Choosing moments to bound the energy of a C₁₂H₁₀ hydrocarbon with one square and one pentagon in the Hubbard model

The molecule is C₁₂H₁₀, with the SMILES C=C1C(=C)C2=C(C1=C)C(=C)C2=C. Its 12 carbons, numbered in that order, have one π orbital each, and the 13 bonds are 1–2–3–4, 5–6–7–8, 9–10, 11–12, 2–7, 3–5, 5–11, 6–9 and 9–11. The Hamiltonian is H = −t Σ hᵢⱼ + U Σ nᵢ↑nᵢ↓, where hᵢⱼ = Σσ (c†ᵢσ cⱼσ + h.c.) hops along a bond. Here t = 1 and U = 8, so energies are in units of t.

E₀ is the lowest energy of this finite lattice model with 12 π electrons. Which of 11 families of constraints raise a lower bound on it most cheaply?

Bounds are rounded outwards (lower ones down, upper ones up). Unless stated otherwise, gaps and percentages come from the printed numbers.

The Hückel levels are −2.594, −1.811, −1.335, −0.743, −0.715, −0.307, 0.339, 0.540, 0.827, 1.261, 2.090 and 2.450, so 12 free electrons close a shell below a gap of 0.646, at a total of −15.01. With the interaction, the best determinant found, which breaks spin symmetry with |n↑ − n↓| up to 0.97, gives E₀ ≤ −2.935, and a Lanczos vector of spin 0 over 853,776 determinants gives E₀ ≤ −4.028. Their difference, 1.093, serves as the correlation energy.

A ground state makes the matrix ⟨A†B⟩ positive semidefinite for A, B in any list of operators, and has ⟨A†(Σnᵢ − 12)⟩ = 0, so the least ⟨H⟩ under these conditions is a lower bound. The first list has 1, cᵢσ, nᵢ, nᵢ↑nᵢ↓, cᵢ↑cᵢ↓, the spins Sᵢ and their adjoints. Averaging over spin rotations and the symmetry (3↔7, 4↔8, 5↔6, 9↔11, 10↔12) leaves 261 unknown moments, and the bound is −15.010. No state has the optimal moments found. They make atom 2 empty, single and double with probabilities p₀ = 0.000, p₁ = 1.000 and p₂ = 0.000, for which Cauchy–Schwarz limits √(⟨h₁₂⟩² + ⟨h₂₃⟩² + ⟨h₂₇⟩²) to √(8p₁)(√p₀ + √p₂) = 0.00, yet they have √(1.687² + 0.747² + 0.747²) = 1.99.

At atom 2 the equations of motion are
  [c₂↑, H] = −c₁↑ − c₃↑ − c₇↑ + 8n₂↓c₂↑,
  [n₂↓c₂↑, H] = 8n₂↓c₂↑ − (n₂↓c₁↑ − S⁻₂c₁↓ + c†₁↓c₂↑c₂↓) − (n₂↓c₃↑ − S⁻₂c₃↓ + c†₃↓c₂↑c₂↓) − (n₂↓c₇↑ − S⁻₂c₇↓ + c†₇↓c₂↑c₂↓).
They suggest some of these 11 candidates, each taken together with adjoints, spin-rotated images and i ↔ j:
- Hubbard operators: nᵢ↓cᵢ↑ on the 12 atoms
- bond hops: c†ᵢσ cⱼσ′ on the 13 bonds
- bond pairs: cᵢσ cⱼσ′ on the 13 bonds
- spin-dressed electrons: Sᶻᵢcⱼ↑ + S⁻ᵢcⱼ↓ on the 13 bonds
- charge-dressed electrons: nᵢcⱼ↑ on the 13 bonds
- exchange operators: Sᵢ·Sⱼ on the 13 bonds
- distant spin dressings: Sᶻᵢcₖ↑ + S⁻ᵢcₖ↓ on the 19 pairs i, k two bonds apart
- distant hops: c†ᵢσ cₖσ′ on the 19 pairs i, k two bonds apart
- two-site density matrices: ρ ⪰ 0 on the 13 bonds
- three-site density matrices: ρ ⪰ 0 on the 21 connected triples
- stationarity conditions: ⟨[H, A†B]⟩ = 0, true of any eigenstate, for A and B of the form cᵢ↑ or nᵢ↓cᵢ↑

Each round tries every candidate left. The table gives the share of the remaining gap that it closes, and in brackets the moments that it adds. Of those that close at least 2% and a third of the round's largest share, the best per added moment is kept. A row ends when its family is kept. We stop after six rounds. Figures for sets whose bounds aren't printed use unrounded values.

candidate | round 1 | round 2 | round 3 | round 4 | round 5 | round 6
Hubbard operators | 88% (103) | 76% (81)
bond hops | 83% (370) | 68% (356) | 5% (356) | 17% (324) | 0.2% (260) | 1% (233)
bond pairs | 69% (165) | 47% (151) | 0% (151) | 0% (140) | 1% (108) | <0.1% (108)
spin-dressed electrons | 0% (303) | 41% (281) | 60% (411)
charge-dressed electrons | 78% (302) | 59% (280) | 18% (410) | 3% (646) | 7% (519) | 8% (855)
exchange operators | 0% (177) | 0% (177) | 0% (177) | 0% (177) | 0% (124) | 0% (121)
distant spin dressings | 0% (547) | 24% (547) | 24% (687) | 59% (1056) | 25% (1014)
distant hops | 0.1% (617) | 16% (617) | 0% (598) | 36% (550) | 1% (539) | <0.1% (474)
two-site density matrices | 50% (22)
three-site density matrices | 80% (773) | 61% (751) | 6% (722) | 46% (605)
stationarity conditions | 0% (129) | 0.1% (123) | 0.3% (95) | 1% (95) | 3% (73) | 2% (73)

round | added | moments | largest block | seconds for the kept set | E₀ ≥ | gap/correlation energy
1 | two-site density matrices | 283 | 14 | 0.2 | −9.539 | 504%
2 | Hubbard operators | 364 | 14 | 0.2 | −5.344 | 120%
3 | spin-dressed electrons | 775 | 28 | 0.7 | −4.551 | 48%
4 | three-site density matrices | 1380 | 28 | 2.7 | −4.310 | 26%
5 | distant spin dressings | 2394 | 47 | 9.7 | −4.239 | 19%
6 | charge-dressed electrons | 3249 | 61 | 28 | −4.223 | 18%

The spin-dressed electrons work together with the two-site density matrices: they raise the bound by under 0.001 in round 1, but by 2.243 in round 2. Once the Hubbard operators are in, the gain from bond hops falls from 3.774 to 0.068. Leaving one family out of the final set multiplies its gap by 1.00 (two-site density matrices), 5.3 (Hubbard operators), 3.7 (spin-dressed electrons), 1.04 (three-site density matrices), 1.35 (distant spin dressings) and 1.08 (charge-dressed electrons).

Here are some uncertified moments of the optima found, beside the symmetry-averaged trial state's. Some spin correlations are left out.

moment | round 1 | round 2 | round 6 | trial state
⟨n₁↑n₁↓⟩ | 0.047 | 0.022 | 0.025 | 0.025
⟨n₂↑n₂↓⟩ | 0.047 | 0.055 | 0.049 | 0.046
⟨n₃↑n₃↓⟩ | 0.047 | 0.055 | 0.050 | 0.047
⟨n₄↑n₄↓⟩ | 0.044 | 0.021 | 0.023 | 0.025
⟨n₅↑n₅↓⟩ | 0.040 | 0.049 | 0.049 | 0.045
⟨n₉↑n₉↓⟩ | 0.040 | 0.052 | 0.048 | 0.046
⟨n₁₀↑n₁₀↓⟩ | 0.040 | 0.022 | 0.024 | 0.024
⟨h₁₂⟩ | 1.171 | 0.782 | 0.787 | 0.815
⟨h₂₃⟩ | 1.073 | 0.662 | 0.466 | 0.398
⟨h₃₄⟩ | 1.131 | 0.779 | 0.745 | 0.797
⟨h₃₅⟩ | 1.000 | 0.681 | 0.540 | 0.432
⟨h₅₆⟩ | 0.785 | 0.647 | 0.665 | 0.661
⟨h₅,₁₁⟩ | 1.053 | 0.635 | 0.504 | 0.450
⟨h₉,₁₀⟩ | 1.084 | 0.791 | 0.766 | 0.779
⟨S₁·S₂⟩ | – | – | −0.572 | −0.603
⟨S₂·S₃⟩ | – | – | −0.178 | −0.159
⟨S₃·S₄⟩ | – | – | −0.526 | −0.584
⟨S₃·S₅⟩ | – | – | −0.252 | −0.192
⟨S₅·S₆⟩ | – | – | −0.436 | −0.447
⟨S₅·S₁₁⟩ | – | – | −0.246 | −0.234

With the multipliers checked in interval arithmetic, the families kept give −4.223 ≤ E₀ ≤ −4.028. For other values of U, here is the bracket with the first list and Hubbard operators, and the share of it that one more family closes.

U | 1 | 2 | 4 | 16
E₀ ≤ | −12.280 | −10.066 | −6.975 | −2.109
E₀ ≥ | −12.462 | −10.612 | −8.100 | −3.052
bond hops | 0% | 0% | 0.2% | 1%
bond pairs | 0% | 0% | 0% | 0%
spin-dressed electrons | 56% | 57% | 57% | 65%
charge-dressed electrons | 23% | 18% | 16% | 16%
exchange operators | 0% | 0% | 0% | 0%
distant spin dressings | 41% | 38% | 32% | 14%
distant hops | 0% | 0% | 0% | 0%
two-site density matrices | 0% | 0% | 0% | 0%
three-site density matrices | 2% | 2% | 2% | 10%
stationarity conditions | 0% | 0% | <0.1% | 0%